Inner projections for two electrons on a sphere

Two electrons on the surface of a sphere in ℝ³ have H = −½(∇₁² + ∇₂²) + V, with V = 1/r along the chord r, for unit radius. For a radius of 1 bohr the energy is E hartree. E is the lowest level of symmetry ¹P°, whose states are functions of r times z₁ + z₂.

Bounds are rounded outwards (lower ones down, upper ones up). Gaps come from the printed numbers.

Write the state as f(r) times the free state with orbital momenta 0 and 1. On f, H = 1 + K + V, and means ⟨…⟩ have the weight r(4 − r²) on [0, 2]. Here Krᵏ = ¼k(k + 4) rᵏ − k² rᵏ⁻², so Kr = −1/r + (5/4)r and Kr² = −4 + 3r². Its levels are 0, 3, 8, … ⟨Krᵏ⟩ = 0 and ⟨r⟩ = 16/15 give ⟨r⁻¹⟩ = 4/3, ⟨r²⟩ = 4/3, ⟨r³⟩ = 64/35, ⟨r⁴⟩ = 8/3 and ⟨r⁵⟩ = 256/63.

Schwarz's inequality gives V ≥ |g⟩⟨g|/⟨g²/V⟩ for any g. Choosing g = (K − ε)f makes this weaker repulsion solvable: it lifts as many of K's levels above ε as the quadratic form G = ⟨fg⟩ + ⟨g²/V⟩ has negative directions. Try f = 1 + r, with Kf = −1/r + (5/4)r and 1/V = r:
⟨f²⟩ = ⟨1 + 2r + r²⟩ = 1 + 32/15 + 4/3 = 67/15
⟨f Kf⟩ = ⟨−1/r − 1 + (5/4)r + (5/4)r²⟩ = −4/3 − 1 + 4/3 + 5/3 = 2/3
⟨rf²⟩ = ⟨r + 2r² + r³⟩ = 16/15 + 8/3 + 64/35 = 584/105
⟨rf Kf⟩ = ⟨−1 − r + (5/4)r² + (5/4)r³⟩ = −1 − 16/15 + 5/3 + 16/7 = 66/35
⟨r(Kf)²⟩ = ⟨1/r − (5/2)r + (25/16)r³⟩ = 4/3 − 8/3 + 20/7 = 32/21.
So G ≈ 2.1905 − 8.2381ε + 5.5619ε², negative from 0.347 to 1.134. Hence E − 1 ≥ 1.133. This f has the exact cusp, so (K + V)f = 1 + (5/4)r, with mean 1.134328 and variance 0.0006126. Temple's bound with the free level 3 is 1.133.

At ε = 1.134, one level must be lifted:
f = 1 + 0.99r − 0.019r²
g = −0.99/r − 1.058 + 0.11484r − 0.035454r²
⟨fg⟩ ≈ ⟨−0.99/r − 2.0381 − 0.91377r + 0.0983396r² − 0.0372814r³ + 0.000673626r⁴⟩ ≈ −4.26804
⟨g²/V⟩ ≈ ⟨0.9801/r + 2.09484 + 0.891981r − 0.172803r² + 0.0882089r³ − 0.00814307r⁴ + 0.00125699r⁵⟩ ≈ 4.26737.
G ≈ −0.00067 < 0, so E − 1 ≥ 1.134. Bazley's projection on 1, 2, 4, 8 and 16 of K's eigenfunctions gives 0.937, 1.042, 1.090, 1.113 and 1.124.

Building f from the first n of 1, r, r², …, with Rayleigh–Ritz in the same, encloses E − 1. Gaps are relative to V's shift of this level, about 1.13.
n | lower | upper | gap | time
2 | 1.13397 | 1.13421 | 0.021% | 10 ms
3 | 1.1341563 | 1.1341619 | 0.00050% | 10 ms
4 | 1.13416116 | 1.13416136 | 1.8×10⁻⁵% | 10 ms
6 | 1.13416134662 | 1.13416134692 | 2.7×10⁻⁸% | 20 ms
So 2.13416134662 ≤ E ≤ 2.13416134692.